One qubit and two modes with transverse coupling

With Pauli matrices X, Y, Z and untruncated oscillators a and b, in units of a's quantum,
H = Z + a†a + 2b†b + 0.6X(a + a†) + 0.5X(b + b†).
Bound the ground energy E from below, by sums of squares and by constraints on the ground state's moments.

Bounds are rounded outwards (lower ones down, upper ones up). Gaps and percentages come from the printed numbers, unless stated otherwise.

H is real and commutes with Z(−1)^(a†a + b†b). A Ritz state with up to 8 quanta gives E ≤ −1.20121997, which is S ≈ 0.201 below the uncoupled level at −1.000. Dropping the squares A†A with A = 0.6X + a and 2A†A with A = 0.25X + b leaves −0.485 + Z, so E ≥ −1.4850, a gap of 1.4 S.

Any other squares A†A may be dropped too, if what remains acts on the qubit alone. Letting A combine a, a†, b, b† and qubit operators of the same symmetry gives −1.2189, closing 94% of that gap. Further terms in A, the best pair first:
Za and Za†: −1.2049, 99% closed (in their place, the pair with Zb would reach about −1.2120).
Zb and Zb†: −1.2028, 99% closed.

Pruned and rounded, such a certificate is H = R + Σ Qᵢⱼvᵢ†vⱼ, with Q positive semidefinite and given by its lower triangle:
v = (X, iY, a, a†, b, b†),
Q = [0.688; −0.5, 0.425; 0.422, −0.175, 0.919; 0.178, −0.175, 0, 0.081; 0.391, −0.102, −0.045, −0.015, 1.974; 0.109, −0.102, 0.015, 0.045, 0, 0.026].
Expanding reproduces H's terms with oscillators, here up to adjoints:
Xa: 0.422 + 0.178 = 0.6
Xb: 0.391 + 0.109 = 0.5
a†a: 0.919 + 0.081 = 1
b†b: 1.974 + 0.026 = 2
iYa: 0.175 − 0.175 = 0
iYb: 0.102 − 0.102 = 0
ab: 0.015 − 0.015 = 0
b†a: −0.045 + 0.045 = 0
What remains is R = −1.22, so E ≥ −1.22. This short version closes 93% of the first gap.

Allowing every A that is linear in the oscillators is the same as minimizing ⟨H⟩ over moments of degree 2 with all ⟨A†A⟩ ≥ 0, and gives −1.2028. An eigenstate also has ⟨[H, O]⟩ = 0, which that optimum violates. Of the most violated cases, these four gain most, with shares from unrounded bounds:
[H, Xa] = −0.6 − Xa + 2iYa has the mean 0.0090. Imposed alone, it closes 2.4% of what is left.
[H, iYa] = −0.6Z + 2Xa − iYa − 1.2(Za² + Za†a) − Zab − Zb†a has the mean 0.0091. Imposed alone, it closes under 1% of what is left.
[H, Xb] = −0.5 − 2Xb + 2iYb has the mean 0.0046. Imposed alone, it closes under 1% of what is left.
[H, iYb] = −0.5Z + 2Xb − 2iYb − 1.2(Zab + Za†b) − Zb² − Zb†b has the mean 0.0045. Imposed alone, it closes under 1% of what is left.
A ground state has ⟨O†[H, O]⟩ ≥ 0 as well, since O cannot lower its energy. The cases that limit the fourth moments are
O = a²: ⟨1.2Xa†²a + 2a†²a²⟩ ≤ 0.
O = ab: ⟨0.5Xa†b†a + 0.6Xa†b†b + 3a†b†ab⟩ ≤ 0.
O = b²: ⟨Xb†²b + 4b†²b²⟩ ≤ 0.

In the table O runs over the products whose commutator fits the degree, and ⟨Oᵢ†[H, Oⱼ]⟩ is a positive matrix.
constraints | moments | lower bound | gap/S | time
degree 2: squares | 17 | −1.2028 | 0.0079 | 10 ms
and [H, O] | 17 | −1.20210 | 0.0044 | 9 ms
and O†[H, O] | 17 | −1.20210 | 0.0044 | 30 ms
degree 4: squares alone | 75 | −1.2028 | 0.0079 | 40 ms
and O†[H, O] for O = a², ab, b² | 75 | −1.2012289 | 4.4e-5 | 40 ms
and [H, O] | 75 | −1.2012249 | 2.5e-5 | 50 ms
and O†[H, O] | 75 | −1.20121998* | 5.0e-8 | 80 ms
*Proved, but the solver was too inaccurate to tell whether these constraints give more.
Squares of degree 4 alone gain nothing, as their quartic terms cannot cancel. The solver's residuals are bounded with the ground state's ‖aᵏψ‖ ≤ 0.6ᵏ and ‖bᵏψ‖ ≤ 0.25ᵏ, which follow from taking those powers for O. Maximizing ⟨H⟩ under the last row's constraints gives E ≤ −1.2012199 with no trial state.

With ⟨H⟩ held below the Ritz bound, the sixth row encloses these moments of the equal mixture of ground states:
moment | first row's optimum (uncertified) | proved
⟨Z⟩ | −0.870 | [−0.8726, −0.8725]
⟨Xa⟩ | −0.258 | [−0.2514, −0.2513]
⟨Xb⟩ | −0.146 | [−0.1434, −0.1433]
⟨a²⟩ | 0.155 | [0.1508, 0.1509]
⟨a†a⟩ | 0.077 | [0.0722, 0.0723]
⟨b†b⟩ | 0.023 | [0.0220, 0.0221]